Local energies for a lattice exciton on a sawtooth ring of four triangles

The bonds ⟨ij⟩ are 1–2, 1–3, 1–7, 1–8, 2–3, 3–4, 3–5, 4–5, 5–6, 5–7, 6–7, 7–8. An electron hops with amplitude −t and a hole with −t′. They have energy U on the same site and V on bonded sites. Enclose the lowest eigenvalue E₀ for
  (a) t = 2; t′ = 1 on 1–3, 1–7, 3–5, 5–7 and 2 elsewhere; U = −4; V = 0
  (b) t = 1; t′ = 1 on 1–3, 1–7, 3–5, 5–7 and 3 elsewhere; U = −4; V = 0

Bounds are rounded outwards (lower ones down, upper ones up). Percentages come from the rounded numbers as printed.

(a) Let ψ depend on the particles' sites, in the order named. No off-diagonal element is positive, so by Perron–Frobenius some ground state is nonnegative and has every symmetry. Up to the site permutations (1 3 5 7)(2 4 6 8) and (1 3)(4 8)(5 7), the amplitudes (with their weights) are ψ₁ on [1,1] (4), ψ₂ on [1,2] (8), ψ₃ on [1,3] (8), ψ₄ on [1,4] (8), ψ₅ on [1,5] (4), ψ₆ on [2,1] (8), ψ₇ on [2,2] (4), ψ₈ on [2,4] (8), ψ₉ on [2,5] (8), ψ₁₀ on [2,6] (4). The weight w counts the configurations that share an amplitude. H is symmetric for the squared norm Σ wψ², and ⟨H⟩ = Σ wψ(Hψ)/Σ wψ². On the amplitudes, H acts as
  (Hψ)₁ = −4ψ₁ − 4ψ₂ − 6ψ₃ − 4ψ₆
  (Hψ)₂ = −2ψ₁ − 2ψ₂ − 2ψ₃ − 2ψ₄ − 2ψ₇ − 2ψ₈
  (Hψ)₃ = −3ψ₁ − 2ψ₂ − 2ψ₄ − 3ψ₅ − 2ψ₆ − 2ψ₉
  (Hψ)₄ = −2ψ₂ − 2ψ₃ − 2ψ₄ − 2ψ₅ − 2ψ₈ − 2ψ₁₀
  (Hψ)₅ = −6ψ₃ − 4ψ₄ − 4ψ₉
  (Hψ)₆ = −2ψ₁ − 2ψ₃ − ψ₆ − 2ψ₇ − 2ψ₈ − ψ₉
  (Hψ)₇ = −4ψ₂ − 4ψ₆ − 4ψ₇
  (Hψ)₈ = −2ψ₂ − 2ψ₄ − 2ψ₆ − 2ψ₉
  (Hψ)₉ = −2ψ₃ − 2ψ₅ − ψ₆ − 2ψ₈ − ψ₉ − 2ψ₁₀
  (Hψ)₁₀ = −4ψ₄ − 4ψ₉
The row sums are −18, −12, −14, −12, −14, −10, −12, −8, −10, −8, so E₀ ≥ −18 (Gershgorin).

For any positive ψ, the lowest level is a weighted average of the entry-by-entry ratios Hψ/ψ, as the overlap of ψ with that nonnegative ground state shows. So the least ratio is a lower bound (Barta), while ⟨H⟩ is an upper bound. ψ = (5, 3, 4, 3, 4, 3, 3, 2, 3, 2) gives Hψ = (−68, −40, −51, −36, −48, −34, −36, −24, −30, −24), with ratios of about −13.6, −13.33, −12.75, −12, −12, −11.33, −12, −12, −10, −12. The least gives E₀ ≥ −68/5 = −13.6, and ⟨H⟩ = (−1360 − 960 − 1632 − 864 − 768 − 816 − 432 − 384 − 720 − 192)/(100 + 72 + 128 + 72 + 64 + 72 + 36 + 32 + 72 + 16) = −1016/83 ≤ −12.2409.

ψ = (16, 9, 11, 8, 10, 8, 8, 5, 6, 5) gives Hψ = (−198, −114, −140, −96, −122, −94, −100, −62, −76, −56), with ratios of about −12.375, −12.67, −12.73, −12, −12.2, −11.75, −12.5, −12.4, −12.67, −11.2. The least gives E₀ ≥ −140/11 ≥ −12.7273, and ⟨H⟩ = (−12672 − 8208 − 12320 − 6144 − 4880 − 6016 − 3200 − 2480 − 3648 − 1120)/(1024 + 648 + 968 + 512 + 400 + 512 + 256 + 200 + 288 + 100) ≤ −12.3651.

Hence −12.7273 ≤ E₀ ≤ −12.3651, a gap of 4.3% of the trial energy's depth below the best unsymmetrized configuration (at −4). Numerically (uncertified) E₀ ≈ −12.3755, so the lower bound has 97% of the slack.

(b) Now
  (Hψ)₁ = −4ψ₁ − 6ψ₂ − 4ψ₃ − 2ψ₆
  (Hψ)₂ = −3ψ₁ − ψ₂ − 3ψ₃ − ψ₄ − ψ₇ − ψ₈
  (Hψ)₃ = −2ψ₁ − 3ψ₂ − 3ψ₄ − 2ψ₅ − ψ₆ − ψ₉
  (Hψ)₄ = −ψ₂ − 3ψ₃ − ψ₄ − 3ψ₅ − ψ₈ − ψ₁₀
  (Hψ)₅ = −4ψ₃ − 6ψ₄ − 2ψ₉
  (Hψ)₆ = −ψ₁ − ψ₃ − ψ₆ − 3ψ₇ − 3ψ₈ − ψ₉
  (Hψ)₇ = −2ψ₂ − 6ψ₆ − 4ψ₇
  (Hψ)₈ = −ψ₂ − ψ₄ − 3ψ₆ − 3ψ₉
  (Hψ)₉ = −ψ₃ − ψ₅ − ψ₆ − 3ψ₈ − ψ₉ − 3ψ₁₀
  (Hψ)₁₀ = −2ψ₄ − 6ψ₉
The row sums are −16, −10, −12, −10, −12, −10, −12, −8, −10, −8, so E₀ ≥ −16.

ψ = (6, 4, 4, 3, 4, 4, 4, 3, 3, 2) gives Hψ = (−72, −44, −48, −36, −40, −38, −48, −28, −30, −24), with ratios of about −12, −11, −12, −12, −10, −9.5, −12, −9.33, −10, −12. The least gives E₀ ≥ −12, and ⟨H⟩ = (−1728 − 1408 − 1536 − 864 − 640 − 1216 − 768 − 672 − 720 − 192)/(144 + 128 + 128 + 72 + 64 + 128 + 64 + 72 + 72 + 16) = −406/37 ≤ −10.9729.

ψ = (20, 13, 13, 10, 11, 9, 11, 7, 7, 6) gives Hψ = (−228, −140, −147, −108, −126, −103, −124, −71, −79, −62), with ratios of about −11.4, −10.77, −11.31, −10.8, −11.45, −11.44, −11.27, −10.14, −11.29, −10.33. The least gives E₀ ≥ −126/11 ≥ −11.4546, and ⟨H⟩ = (−18240 − 14560 − 15288 − 8640 − 5544 − 7416 − 5456 − 3976 − 4424 − 1488)/(1600 + 1352 + 1352 + 800 + 484 + 648 + 484 + 392 + 392 + 144) ≤ −11.1182.

Hence −11.4546 ≤ E₀ ≤ −11.1182, a gap of 4.7% of the trial energy's depth below the best unsymmetrized configuration (at −4). Numerically E₀ ≈ −11.1307, so the lower bound has 96% of the slack.